Weighted clusters for the spin-1 bilinear-biquadratic model on the Shastry–Sutherland lattice, J = (1, 1), b = −0.5

Spins 1 sit on the infinite Shastry–Sutherland lattice (a square lattice with orthogonal diagonal dimers, equivalent to the tiling 3².4.3.4). Its 2D cell has four sites (A1 to A4), and A2(−1,0) is A2 shifted by (−1,0) cells. Each cell's ten bonds form two symmetry classes:
class 1, J₁ = 1: A1–A2, A1–A2(−1,0), A1–A3, A1–A3(0,1), A2–A4, A2–A4(0,1), A3–A4, A3–A4(−1,0) (making a connected net)
class 2, J₂ = 1: A1–A4(−1,1), A2–A3 (making dimers)
H = Σ J [Sᵢ·Sⱼ + b (Sᵢ·Sⱼ)²] counts each bond once, with b = −0.5 and ħ = 1. Bound the ground-state energy per site, e.

Bounds are rounded outwards (lower ones down, upper ones up). Gaps and percentages come from the printed numbers.

Let c₁, c₂ be the means of ⟨S·S⟩ over each class and q₁, q₂ those of ⟨(S·S)²⟩ over each class. Then e = 2c₁ + 0.5 c₂ − q₁ − 0.25 q₂. One bond has S·S = −2, −1, 1 at total spin 0, 1, 2, with levels −4, −1.5, 0.5. Term by term, e ≥ −(5/2) × 4 = −10.0000.

Any state bounds e from above. These repeat a unit along the given cell vectors, perhaps with commuting or disjoint gates on top, so that interval arithmetic can evaluate them on the infinite lattice.
optimized unit | repeated by | e ≤
four unentangled spins | (1,0) (0,1) | −3.75 + 10⁻⁶
two 10-site clusters | (2,−1) (1,2) | −4.1590
two 10-site clusters joined by six 3-site and one 2-site gate | (2,−1) (1,2) | −4.3058

For Anderson's cluster bound, spread one cell's total couplings, 8 for c₁, 2 for c₂, −4 for q₁ and −1 for q₂, over the matching terms in a cluster, to make an operator W. Averaged over its symmetry copies, ⟨W⟩ = 4e in the ground state, so e ≥ λ/4 for its lowest eigenvalue λ. The weights can be tuned, and other terms added with weights that cancel over equivalent places, since neither changes that average. These are six of 42 clusters tried with tuned weights, each the best trade-off of bound and simplicity in its size range, except V, picked as a weaker contrast:
I, a class-1 bond with two of its seven neighbours: A1, A2, A3, A3(0,1)
II, A1 with four of its five neighbours: A1, A2, A3, A2(−1,0), A3(0,1)
III, A1 with its five neighbours and one further site: A1, A4(−1,1), A2, A3, A4, A2(−1,0), A3(0,1)
IV, a class-2 bond with its six neighbours: A1, A4(−1,1), A2(−1,0), A3(0,1), A2, A3, A2(−1,1), A3(−1,1)
V, a class-2 bond with four of its six neighbours and two further sites: A1, A4(−1,1), A2, A3, A2(−1,1), A3(−1,1), A4, A1(−1,1)
VI, A1 with its five neighbours and four further sites: A1, A4(−1,1), A2(−1,0), A3(0,1), A2, A3, A4(−1,0), A4(0,1), A2(−1,1), A3(−1,1)

The table has certified lower bounds on e, with the number of free weights in brackets. The gap is from a row's best bound to the best trial state's energy, relative to 2.6391, that state's depth below the infinite-temperature energy −5/3.
cluster | sites | bonds by class | equal weights | tuned weights | added pair terms | added four-site terms | gap | seconds
I | 4 | 3+1 | −5.6559 | −5.0112 (4) | none free | none free | 27% | <0.1
II | 5 | 4+1 | −5.6073 | −4.7429 (2) | none free | none free | 17% | 0.1
III | 7 | 8+2 | −5.0449 | −4.6370 (8) | −4.6309 (10) | −4.6283 (12) | 12% | 0.7
IV | 8 | 8+3 | −4.9130 | −4.6026 (4) | none free | none free | 11% | 0.5
V | 8 | 8+3 | −5.8427 | −5.2648 (4) | none free | none free | 36% | 0.6
VI | 10 | 12+3 | −5.1791 | −4.5822 (14) | −4.5618 (30) | not run | 9.7% | 43
On VI, tuned weights close 68% of the gap from −5.1791 and added pair terms 2.3%. The 7 sites of III beat the 8 of V by 0.6365.

Number the sites of IV from 1 to 8. Each row's terms share its weight evenly.
for | terms | equal weight | mean in a ground state of that W | tuned weight
c₁ | 1–3, 1–4, 2–3, 2–4 | 4 | −1.342 | 3.47
c₁ | 1–5, 1–6, 2–7, 2–8 | 4 | −0.052 | 4.53
c₂ | 1–2 | 2/3 | 0.747 | 0.32
c₂ | 5–6, 7–8 | 4/3 | −1.895 | 1.68
q₁ | 1–3, 1–4, 2–3, 2–4 | −2 | 2.873 | −2.41
q₁ | 1–5, 1–6, 2–7, 2–8 | −2 | 1.653 | −1.59
q₂ | 1–2 | −1/3 | 1.203 | −1.09
q₂ | 5–6, 7–8 | −2/3 | 3.895 | 0.09
Equal weights let c₁ be −1.342 on 1–3 but −0.052 on the equivalent 1–5. Tuning gives these two terms the weights 0.87 and 1.1, and both means become −1.138 in a mixture of the tuned W's lowest states. For total Sᶻ = 0, 1, 2, 3, 4, W's lowest levels are −18.4170, −18.4125, −18.4125, −18.4097, −18.4097, and no other sector goes below the least of them. With these rounded weights, interval Cholesky factorization proves W ≥ −18.4170, so e ≥ −4.6043. The table's −4.6026 comes from a separate certificate, with the weights tuned to seven decimals.

The best lower bound is the table's entry for VI with added pair terms, whose certificate isn't printed. So −4.5618 ≤ e ≤ −4.3058, which is 0.5558 to 0.8118 below the unentangled state's −3.75. Diagonalizing 12 sites with periods (1,1) (1,−2) gives an uncertified −4.5091.
uncertified mean | optimum of cluster VI | best trial state | difference × coefficient in e
c₁ | −1.1371 | −1.1051 | 0.0640
c₂ | 0.6921 | 0.8104 | 0.0592
q₁ | 2.3506 | 2.2390 | 0.1116
q₂ | 1.1318 | 1.0472 | 0.0212
The last column adds up to 0.2560, which is cluster VI's gap.

Retuning cluster IV, without added terms, at other values of b gives these bounds, beside its uncertified means:
b | e ≥ | c₁ | c₂ | q₁ | q₂
−1.1 | −7.8679 | −0.98 | 0.38 | 2.42 | 1.43
−0.9 | −6.7641 | −1.04 | 0.48 | 2.41 | 1.33
−0.7 | −5.6748 | −1.09 | 0.58 | 2.40 | 1.23
−0.3 | −3.5518 | −1.17 | 0.71 | 2.33 | 1.08
−0.1 | −2.5300 | −1.19 | 0.70 | 2.25 | 1.04
0.3 | −0.7258 | −0.82 | −0.38 | 1.55 | 1.15
Used as a trial state at another b, the original ground state has energy e + (2q₁ + 0.5 q₂)(b + 0.5), which can't be below that row's bound. Since e ≤ −4.3058, b = 0.3 gives 2q₁ + 0.5 q₂ ≥ (−0.7258 + 4.3058)/0.8 ≥ 4.475 and b = −1.1 gives 2q₁ + 0.5 q₂ ≤ (−7.8679 + 4.3058)/(−0.6) ≤ 5.937.